Ground-state bootstrap of a Kerr oscillator and one linear mode with one-photon driving

Bosonic modes a and b have, with no cut-off on the number of quanta,
  H = a†²a² − 2(a† + a) + 4b†b + (a†b + b†a).
Bound its lowest eigenvalue E₀ on both sides.

Bounds, including derived ones, are rounded outwards (lower ones down, upper ones up). Widths and growth factors come from the printed numbers, and keep two significant digits.

Means are taken in a ground state, averaged over complex conjugation, so they are real. The equations of motion are
  [a, H] = 2a†a² + b − 2
  [b, H] = a + 4b
Stationarity, ⟨[O, H]⟩ = 0, gives
  O = a: 2⟨a†a²⟩ + ⟨b⟩ − 2 = 0
  O = b: ⟨a⟩ + 4⟨b⟩ = 0
  O = a²: 4⟨a†a³⟩ + 2⟨a²⟩ + 2⟨ab⟩ − 4⟨a⟩ = 0
  O = a†b: −2⟨a†b†a²⟩ + ⟨a†a⟩ + 4⟨b†a⟩ − ⟨b†b⟩ + 2⟨b⟩ = 0
  O = ab: 2⟨a†a²b⟩ + ⟨a²⟩ + 4⟨ab⟩ + ⟨b²⟩ − 2⟨b⟩ = 0
No operator lowers the ground energy, so ⟨O†[H, O]⟩ ≥ 0:
  O = a: −2⟨a†²a²⟩ − ⟨b†a⟩ + 2⟨a⟩ ≥ 0
  O = a†: 2⟨a†²a²⟩ + 4⟨a†a⟩ + ⟨b†a⟩ − 2⟨a⟩ ≥ 0
  O = b: −⟨b†a⟩ − 4⟨b†b⟩ ≥ 0
  O = b†: ⟨b†a⟩ + 4⟨b†b⟩ + 4 ≥ 0
  O = a†a: −⟨b†a⟩ + 2⟨a⟩ ≥ 0
  O = a†b: 2⟨a†²b†a²b⟩ − ⟨a†b†a²⟩ + ⟨b†²ab⟩ − 2⟨b†ab⟩ − ⟨b†a⟩ − 4⟨b†b⟩ ≥ 0

For a short certificate, H equals −3.69 + v†Gv, where the positive pivots of G's Gaussian elimination show that it is a sum of squares:
  v = (b, a†a, b†, a, a†, 1), G = [3.98957, 0.0795, 0, 0.9701, 0.0774, −0.158; 0.0795, 1, −0.0795, 0.5302, −0.5302, −1.306; 0, −0.0795, 0.01043, −0.0774, 0.0299, 0.158; 0.9701, 0.5302, −0.0774, 1.2387, 0, −1.788; 0.0774, −0.5302, 0.0299, 0, 0.3733, 0.3182; −0.158, −1.306, 0.158, −1.788, 0.3182, 3.30627], pivots ≈ 4.0, 1.0, 0.0041, 0.41, 0.0021, 0.014
So E₀ ≥ −3.69.

By themselves, squares O†O with O above weight 2 add nothing, since their leading terms can't cancel. They count in the rows that impose both ⟨O†O⟩ ≥ 0 and ⟨O†[H, O]⟩ ≥ 0. The weights are 1 for a and 2 for b. The table has the least and greatest ⟨H⟩ that the constraints allow, for all O up to a weight, from exactly checked semidefinite duals. The width between them is relative to 0.337, the best upper bound's gain over the best coherent state, whose energy is about −3.261.

constraints | free moments | lower | upper | width | seconds
squares only | 16 | −3.6005 | none | — | 0.02
both, weight 2 | 14 | −3.6005 | −3.490 | 0.33 | 0.04
both, weight 3 | 33 | −3.5976913 | −3.597659 | 9.6×10⁻⁵ | 0.1
both, weight 4 | 60 | −3.597683586 | −3.597683585 | 3.0×10⁻⁹ | 0.8

A trial state with 30 oscillator states a mode gives E₀ ≤ −3.597683585. With constraints left out at weight 3, each bound's distance from the opposite end of the best interval, [−3.597683586, −3.597683585], grows by the factor in brackets:

restriction | lower | upper
O above weight 2 only annihilates | −3.6002 (×330) | −3.569 (×1200)
O above weight 2 has at most one creation operator | −3.59779 (×14) | −3.59744 (×9.9)
no O above weight 2 mixes modes | −3.59807 (×50) | −3.59682 (×35)
⟨O†[H, O]⟩ ≥ 0 only to weight 2, stationarity kept | −3.59811 (×55) | −3.5935 (×170)
⟨O†O⟩ only to weight 2 | −3.5990 (×170) | −3.5901 (×310)

With ⟨H⟩ at most the trial state's energy, the constraints bound other means, beside uncertified values.

mean of | certified at weight 3 | an optimum with squares only
a†a | [1.28991, 1.28993] | 1.29
b†b | [0.07569, 0.07570] | 0.077
a†²a² | [1.05319, 1.05322] | 1.05
a† + a | [2.16701, 2.16703] | 2.17
a†² + a² | [1.77425, 1.77427] | 1.77
a†b + b†a | [−0.61964, −0.61962] | −0.62
a†b† + ab | [−0.50541, −0.50540] | −0.51
a†b†ab | [0.07707, 0.07708] | not fixed

The best coherent state, rounded to a = 1 and b = −0.3, gives E₀ ≤ −3.240. On the Fock states |0, 0⟩, |1, 0⟩, |1, 1⟩, |2, 0⟩, |3, 0⟩,
  H = [0, −2, 0, 0, 0; −2, 0, 0, −2√2, 0; 0, 0, 4, √2, 0; 0, −2√2, √2, 2, −2√3; 0, 0, 0, −2√3, 6],
and the vector (0.6, 1, −0.14, 0.75, 0.28) gives E₀ ≤ −3.32. The ratio ⟨a†²a²⟩/⟨a†a⟩² is in [0.6329, 0.6330], so the number distribution is narrower than Poisson's. The variance of a + a† is in [0.6580, 0.6582], below the vacuum's 1. The covariance of a†a and b†b is negative, in [−0.02058, −0.02055].